20 pairs in 30 levels of a rectangular box, with constant pairing

A grain has 30 twofold levels at ε₁, …, ε₃₀ = 0, 0.6, 1.8, 4.8, 5, 6.6, 7.9, 10.1, 10.9, 11.1, 12.1, 12.7, 13.9, 15.1, 15.7, 16.7, 16.9, 17.1, 19.9, 21.8, 22, 22.4, 23, 23, 24.2, 27, 27.2, 28, 28.4, 29. With b_i† creating a pair in level i and n_i = b_i†b_i = 0 or 1, H = Σ 2ε_i n_i − Σ G_ij b_i†b_j, where G_ij = 0.2 for all i and j. Bound the lowest energy E of 40 electrons that are all paired (3.0×10⁷ states).

Bounds are rounded outwards (lower ones down, upper ones up). Gaps come from the printed numbers.

The best single filling of 20 levels gives E ≤ 441.4 − 4 = 437.4. Second-order perturbation theory lowers that by 0.2²/0.4 + 0.2²/1.2 + 0.2²/2.4 + 0.2²/2.4 + … (200 terms) ≈ 0.520, to 436.880, which the bounds below show to be over E. ⟨H⟩ is linear in the positive matrix P_ij = ⟨b_i†b_j⟩ of trace 20, and a single pair's energies are ≥ −0.33, 0.98, 3.37, 9.23, 9.86, …, so E ≥ 20·(−0.33) = −6.60. Yang's cap of 20·11/30 = 22/3 on P's eigenvalues gives E ≥ (22/3)·(−0.33) + (22/3)·0.98 + (16/3)·3.37 ≥ 22.74.

Projected BCS gives E ≤ 436.573, a gain of 0.827 on the single filling, and gaps are shares of that. Minimizing ⟨H⟩ under more and more conditions that every state obeys (⪰ 0 marks a Gram matrix) gives lower bounds:
(1) P ⪰ 0, ⟨n_i⟩ ≤ 1 and Σ⟨n_i⟩ = 20 (465 moments, 0.2 s): E ≥ 346.358, gap 10909%. This optimum has |P(1,2)| = 1.00, above √((1 − ⟨n₁⟩)(1 − ⟨n₂⟩)) = √((1 − 1.00)(1 − 1.00)), which (2) forbids.
(2) Holes, ⟨b_i b_j†⟩ ⪰ 0 (465 moments, 0.2 s): E ≥ 436.397, gap 21%.
(3) Positive density matrices for all 435 sets of two levels (900 moments, 1 s): E ≥ 436.397, no gain to these digits.
(4) ⟨n_i n_j⟩ ⪰ 0 and Σ_j ⟨n_i n_j⟩ = 20⟨n_i⟩ (900 moments, 1 s): E ≥ 436.416, gap 19%.
(5) The 60 matrices ⟨m b_i†b_j + (1 − m) b_j b_i†⟩ ⪰ 0, with m = n_k or 1 − n_k and i, j ≠ k (900 moments, 4 s): E ≥ 436.416, no gain to these digits.
At (5), dropping (2) gives 436.403, (3) gives 436.397 and (4) gives 436.400.

Some of the moments at some of these optima (uncertified), beside the trial states':
optimum | (1) | (2) | (4) | projected BCS
⟨n₁⟩ | 1.00 | 1.00 | 1.00 | 1.00
⟨n₁₇⟩ | 1.00 | 0.99 | 0.99 | 0.99
⟨n₁₈⟩ | 1.00 | 0.99 | 0.99 | 0.99
⟨n₁₉⟩ | 0.71 | 0.96 | 0.97 | 0.97
⟨n₂₀⟩ | 0.24 | 0.57 | 0.58 | 0.63
⟨n₂₁⟩ | 0.22 | 0.28 | 0.27 | 0.21
⟨n₂₂⟩ | 0.19 | 0.11 | 0.10 | 0.10
⟨n₂₃⟩ | 0.15 | 0.05 | 0.04 | 0.05
⟨n₂₄⟩ | 0.15 | 0.05 | 0.04 | 0.05
⟨n₃₀⟩ | 0.04 | 0.003 | 0.003 | 0.003
P(20,1) | 0.49 | 0.01 | 0.01 | 0.01
P(20,19) | 0.42 | 0.12 | 0.09 | 0.09
P(20,21) | 0.23 | 0.40 | 0.39 | 0.33
P(20,22) | 0.21 | 0.24 | 0.23 | 0.23
P(20,30) | 0.09 | 0.03 | 0.03 | 0.04
P's top eigenvalue | 20.00 | 1.40 | 1.34 | 1.32

In all, E is 436.416 to 436.573, with the lower bound from step (4), whose own certificate isn't printed. Other sectors are bounded by separate runs of step (5) and of the trial states. A single electron added to level 21 blocks it and brings ε = 22, for an energy of 458.787 to 458.870, while 20 pairs have 436.416 to 436.573 and 21 have 480.174 to 480.328. The first minus the mean of the other two, an odd–even difference, is 0.336 to 0.575, so an unpaired electron in this level costs energy.